Moment bounds for a ligand-bridged pair of ions of spin 1/2 and 3/2

The cluster has five orbitals and six electrons, with model parameters in eV:
- ion A: orbital d₁ at ε = −1; U = 5
- ligand L: orbital p at ε = −4; U = 4
- ion B: orbitals d₁, d₂ and d₃ at ε = −7.8; U = 5, J = 0.8
Each atom has Σ εᵢnᵢ + U Σ nᵢ↑nᵢ↓, plus Kanamori's (U − 5J/2)nᵢnⱼ − 2J Sᵢ·Sⱼ + J(c†ᵢ↑c†ᵢ↓cⱼ↓cⱼ↑ + h.c.) for each pair of its orbitals. The hopping −t Σσ (c†ᵢσ cⱼσ + h.c.) has t = 1 for A(d₁)–L(p) and B(d₁)–L(p).

E(S) is this finite model's lowest energy with total spin S, measured from −20.6 eV, the rounded minimum without hopping. Do high-degree operators on single atoms or bilinears between atoms give the better lower bound?

Bounds are rounded outwards (lower ones down, upper ones up). Gaps and percentages come from the printed numbers, and those marked ≤ are rounded up.

Writing n(s) for n electrons with spin s, the interacting atoms have these lowest energies at and near their fillings:
- A: 0(0) at 0; 1(1/2) at −1; 2(0) at 3
- L: 0(0) at 0; 1(1/2) at −4; 2(0) at −4
- B: 2(0) at −11.4; 2(1) at −13; 3(1/2) at −13.2; 3(3/2) at −15.6; 4(0) at −10; 4(1) at −11.6

Without hopping, a lowest state has 1(1/2) on A, 2(0) on L and 3(3/2) on B, at −1 − 4 − 15.6. With it, numerical eigenvectors give E(0) ≤ 1.6553, E(1) ≤ −0.49448 and E(2) ≤ −0.44948. For certified lower bounds we minimize ⟨H⟩ over symmetric moments that make ⟨X†Y⟩ positive semidefinite for X and Y in one list for the whole cluster, in a state annihilated by Σnᵢ − 6, by the total Sᶻ − S and S⁺, and by operators that lead to an impossible sector. The list always has 1, c, c† and the bilinears within each atom.

One route adds the bilinears between atoms, which gives the D, Q and G conditions. The other makes each interacting atom's density matrix positive, and adds the spin-½ parts of its cubic operators c†cc and quintic ones c†c†ccc, with adjoints, in which just one orbital, a hopping one, appears an odd number of times. For example, with B's orbitals numbered in order, the commutator of c₁↑ with that atom's energy is −7.8c₁↑ + 5n₁↓c₁↑ + 2.6n₂↑c₁↑ + 3.4n₂↓c₁↑ − 0.8S⁻₂c₁↓ + 0.8c†₁↓c₂↓c₂↑ + 2.6n₃↑c₁↑ + 3.4n₃↓c₁↑ − 0.8S⁻₃c₁↓ + 0.8c†₁↓c₃↓c₃↑. Spin dressing adds Sᶻc↑ + S⁻c↓, with an ion's spin and another atom's hopping electron.

constraints | moments for each S | seconds | E(1) ≥ | E(2) ≥ | gap/|E(1)|
atomic density matrices | 97, 97 | 0.4 | −0.769 | −0.44950 | 56%
those + cubic | 139, 139 | 0.5 | −0.5137 | −0.44950 | 3.9%
those + cubic + quintic | 219, 219 | 0.9 | −0.5127 | −0.44950 | 3.7%
DQG | 119, 119 | 0.2 | −0.49449 | −0.44949 | ≤0.01%
DQG + atomic density matrices | 157, 157 | 0.3 | −0.49449 | −0.44949 | ≤0.01%
both routes | 255, 255 | 0.9 | −0.49449 | −0.44949 | ≤0.01%
both + spin dressing | 384, 384 | 1.7 | −0.49449 | −0.44949 | ≤0.01%

For the triplet, which hopping takes down to −0.494 eV, DQG ends within 0.01 meV, while the atomic route leaves 18.22 meV. The trial states put the quintet 45 meV above the triplet, and the table proves at least 44.99 meV. These are some uncertified optimal moments for S = 1, each rounded on its own, where a hop is Σσ (c†c + h.c.).

mean of | first row | with cubic | DQG | last row | trial state, symmetrized
electrons in A(d₁) | 1.000 | 1.052 | 1.054 | 1.054 | 1.054
electrons in L(p) | 1.824 | 1.875 | 1.887 | 1.887 | 1.887
electrons in B(d₁) | 1.000 | 1.073 | 1.058 | 1.058 | 1.058
electrons in B(d₂) | 1.088 | 1.000 | 1.000 | 1.000 | 1.000
spin squared on A | 0.750 | 0.706 | 0.705 | 0.705 | 0.705
spin squared on B | 3.409 | 3.613 | 3.642 | 3.642 | 3.642
hop A(d₁)–L(p) | 0.757 | 0.533 | 0.490 | 0.490 | 0.490
hop L(p)–B(d₁) | 0.742 | 0.510 | 0.488 | 0.488 | 0.488
spin product of A and B | −1.022 | −1.132 | −1.147 | −1.147 | −1.147

Scaling every hopping changes the comparison as follows, leaving out S = 2 (within 1 meV throughout).

S | factor | E(S) ≤ | with cubic | gap | DQG | gap
1 | 0.25 | −0.031228 | −0.031328 | 0.32% | −0.031229 | ≤0.01%
1 | 0.5 | −0.12465 | −0.1262 | 1.2% | −0.12466 | ≤0.01%
1 | 2 | −1.91061 | −2.012 | 5.3% | −1.91062 | ≤0.01%
1 | 4 | −6.44896 | −6.552 | 1.6% | −6.44897 | ≤0.01%